⁹⁰Tc in the p1/2–g9/2 shell model with a surface delta force

⁹⁰Tc is modelled as five protons and nine neutrons outside an inert ⁷⁶Sr core, in the finite basis of the orbits 1p1/2 and 0g9/2 at ε = 0 and 0.9 MeV. They interact only through the surface delta force −4πA δ(Ω₁₂), with all radial integrals set to 1 and A = 0.25 MeV for pairs of isospin 0 and 0.2 MeV for isospin 1. Bound the ground-state energy E, the lowest of 10,842 levels.

Bounds are rounded outwards (lower ones down, upper ones up). Gaps come from the printed numbers.

Diagonal elements of the interaction V, in MeV:
p1/2–p1/2, J = 0, 1: −0.20, −0.25
p1/2–g9/2, J = 4, 5: −0.50, −0.27 (T = 0) and 0, −0.18 (T = 1)
g9/2–g9/2, J = 0…9: −1.00, −0.64, −0.24, −0.28, −0.13, −0.23, −0.07, −0.25, −0.04, −0.45
Between J = 0 pairs in p1/2, g9/2, V ≈ [−0.20, −0.45; −0.45, −1.00].

Average over all determinants of protons (p1/2)² (g9/2)³, neutrons (p1/2)² (g9/2)⁷. Pair counts times means of the unrounded V, isospin 0 then 1, are 3·(−0.250) + 3·(−0.200) for p1/2–p1/2, 10·(−0.375) + 30·(−0.100) for p1/2–g9/2 and 11.55·(−0.341) + 33.45·(−0.111) for g9/2–g9/2. With Σε = 9, this centroid gives E ≤ −6.75.

H is the sum over 91 pairs of V + (ε₁ + ε₂)/13, whose lowest eigenvalues, with their (J, T), are at least −1.088 (0⁺, 1), −0.697 (1⁺, 0), −0.431 (4⁻, 0) and −0.316 (9⁺, 0). So E ≥ 91·(−1.088) ≥ −99.01. By Yang's bound one pair state holds at most 14·12/(2·24) = 7/2 pairs, so filling the multiplets gives E ≥ (21/2)·(−1.088) + (21/2)·(−0.697) + (63/2)·(−0.431) + (77/2)·(−0.316) ≥ −44.49.

Minimizing ⟨H⟩ over two-body density matrices that obey necessary conditions gives a lower bound. Coupled to good angular momentum, the matrix has 18 entries, with ⟨T²⟩ ≥ 6. D, Q and G require ⟨O†O⟩ ≥ 0 for O = aa, a†a† and a†a, and T1 and T2 require ⟨O†O + OO†⟩ ≥ 0 for a†a†a† and a†a†a, in blocks labelled by the rank, parity and isospin of O. Where a row's optimum clearly violates a block not yet imposed, one is named. The last row gives up isospin averaging, to fix exactly Z = 5 valence protons.
conditions | blocks, largest size | E ≥ | gap | violated eigenvalue | time
D | 14, 2 | −98.92 | 4396% | G(1⁺, 0): −8.5 | 10 ms
DQ | 28, 2 | −51.79 | 2097% | G(1⁺, 0): −3.5 | 20 ms
DG | 38, 2 | −11.47 | 130% | Q(1⁺, 0): −0.19 | 30 ms
DQG | 52, 2 | −11.14 | 114% | T2(5/2⁺, 1/2): −0.35 | 30 ms
+T1 | 93, 5 | −10.82 | 99% | T2(11/2⁺, 1/2): −0.13 | 70 ms
+T2 | 140, 16 | −9.98 | 58% | – | 0.2 s
+sharp Z | 156, 32 | −9.86 | 52% | – | 0.4 s
From above, Hartree–Fock (0.4 s) gives −7.79 and diagonalization in the better parity sector (5,372 states, 0.8 s) gives −8.80. So −9.86 ≤ E ≤ −8.80 MeV, with the lower bound from the +sharp Z row, whose own certificate isn't printed. Gaps to that upper bound are shares of 2.05 MeV, the trial state's gain below the centroid.

In the trial state, the DQG certificate's squares make up its gap of 2.34 MeV (G 87%, Q 13%). Of its 24 G blocks, these matter most. Listed, from unrounded values, are the lowest eigenvalue at the DQ optimum, the MeV lost if the block is dropped, its squares' value in the trial state, and the main transitions in its leading square.
block | eigenvalue | loss | value | transitions
(1⁺, 1) | −0.87 | 1.1 | 0.65 | 74% g9/2→g9/2, 26% p1/2→p1/2
(1⁺, 0) | −3.49 | 0.98 | 0.37 | 88% g9/2→g9/2, 12% p1/2→p1/2
(3⁺, 0) | −3.49 | 0.68 | 0.17 | 100% g9/2→g9/2
(5⁺, 0) | −3.49 | 0.50 | 0.21 | 100% g9/2→g9/2
(5⁻, 0) | −2.98 | 0.48 | 0.12 | 82% g9/2→p1/2, 18% p1/2→g9/2
(7⁺, 0) | −3.49 | 0.29 | 0.21 | 100% g9/2→g9/2
(2⁺, 1) | 1.75 | 0.051 | 0.22 | 100% g9/2→g9/2
(4⁺, 0) | 4.36 | 0.016 | 0.05 | 100% g9/2→g9/2

The orbits' occupations (uncertified), and the number of pairs in the fullest J = 0 isotriplet, with I the total spin:
optimum | p1/2 | g9/2 | pairs | ⟨I²⟩
DQ | 2.73 | 11.27 | 45.47 | −1735.5
DQG | 3.66 | 10.34 | 3.73 | 0.0
+T1 | 3.53 | 10.47 | 3.94 | 0.0
+T2 | 3.57 | 10.43 | 3.65 | 1.2
Hartree–Fock | 4.00 | 10.00 | 3.00 | 49.3
diagonalization | 3.74 | 10.26 | 3.04 | 72.0

The lowest level of each of these spins, with the same H, has these two lower bounds and upper bound:
I | DQG | +T2, proton number fixed exactly | E ≤
0 | −11.14 | −9.86 | −8.38
1 | −11.13 | −9.85 | −8.59
2 | −11.11 | −9.82 | −8.67
3 | −11.09 | −9.79 | −8.59
4 | −11.06 | −9.74 | −8.73
5 | −11.02 | −9.68 | −8.60
6 | −10.97 | −9.61 | −8.77
These figures can't order I = 0, 1, 2, 3, 4 or 5 against I = 6.